Three proposed lower bounds for Ge²⁷⁺

In atomic units and in the continuum, five electrons around a fixed charge 32 have H = Σ (pᵢ²/2 − 32/rᵢ) + Σ 1/rᵢⱼ, with ten pairs. E is the lowest energy.
Test these claims.
(a) Two electrons in the bare 1s orbital repel by at least 512/35, from ⟨r₁₂⟩ = 35/512. Adding that to the bare shells, E ≥ −512·(2 + 3/4) + 512/35.
(b) 1/rᵢⱼ ≥ 1/(rᵢ + rⱼ) ≥ (1/rᵢ + 1/rⱼ)/4 reduces the nuclear charge by 4/4, and filling shells gives E ≥ −31²·(2 + 3/4)/2.
(c) The repulsion is at least the Hartree energy, and so at least its tangent at a cloud with potential 5(1/r − 16/(e^(16r) − 1)), whose self-energy is below 5²·16/7. The screened levels sum to at least −1278, so E ≥ −1278 − 5²·16/7.

Final and intermediate bounds are rounded outwards (lower ones down, upper ones up) unless marked otherwise, with their coefficients rounded in the safe direction. Gaps come from the printed bounds.

1. A trial state. For this bound, take the filling 1s² 2p³, which needn't be the atom's own. Average over determinants and drop exchange. By Newton's theorem each pair repels by at most ⟨1/r⟩ of its later member, so each subshell sees a point charge Z* and can be hydrogenic. Within a nodeless one there is a further factor 1 − C(4n, 2n)/16ⁿ, at most 5/8 for 1s and 0.73 for 2p.
1s²: Z* = 32 − 5/16 = 31.6875, energy −2·31.6875²/2 ≤ −1004.0
2p³: Z* = 32 − 2 − 0.73 = 29.27, energy −3·29.27²/8 ≤ −321.2
The sum gives E ≤ −1325.2.

2. A bound that holds. The bare shells give −512·(2 + 3/4) = −1408. Let v = δ/(e^(δr) − 1). Lowering the centrifugal 1/r² to v² + δv makes −32v solvable (Eckart), with levels −(32/n − nδ/2)²/2 for all ℓ < n. Once n²δ ≥ 64 a level counts as 0, which is higher. Their filled sum is at least
S = −(32 − δ/2)² − (3/2)(16 − δ)² = −1408 + 80δ − 7δ²/4.
A cloud with potential Q(1/r − v) turns p²/2 − 32/r into Q/32 of the screened operator plus 1 − Q/32 of the bare one, and each is filled separately. The kernel (1 − e^(−μr))/r < 1/r is positive definite, and completing its square about a potential u(r)/r with u(0) = 0 gives Σ 1/rᵢⱼ ≥ Σ u(rᵢ)/rᵢ − ½∫(u′² + u″²/μ²)dr − 5μ/2. For u = Q(1 − rv) the integral term is Q²(δ + δ³/(5μ²))(15 − π²)/36, and (15 − π²)/36 < 1/7. The rows show the best Q from a scan of integers, and one other.
Q = 2, μ = 0.45δ: E ≥ (1/16)S − (15/16)·1408 − (4/7 + 4/(35·0.45²) + 5·0.45/2)δ ≥ −1408 + 2.739δ − 0.1094δ², at least −1390.9 for δ = 13.
Q = 5, μ = 0.83δ: E ≥ (5/32)S − (27/32)·1408 − (25/7 + 25/(35·0.83²) + 5·0.83/2)δ ≥ −1408 + 5.816δ − 0.2735δ², at least −1377.2 for δ = 11.

3. The claims.
(a) comes to −1393.4 (rounded down), and is sound. Bazley's projection gives Σ 1/rᵢⱼ ≥ (512/35)n↑n↓ for the 1s occupations, and avoiding it by a move to n = 2 costs 384.
(b) comes to −1321.4 (rounded down), and is false: the trial state lies at least 3.8 below it. The second inequality is reversed: at the radii 1/32 and 4/32 its sides are 6.40 and 10.0.
(c) comes to about −1335.1, which the bounds here don't decide. The argument fails. The Hartree energy counts 5²/2 pairs where there are 10, and knows nothing of exchange or correlation. Step 2 pays for that through μ.

Result: −1377.2 ≤ E ≤ −1325.2. Relative to the trial state's total binding, 1325.2, the gaps are 3.9% (Onsager) and 5.1% (claim (a)).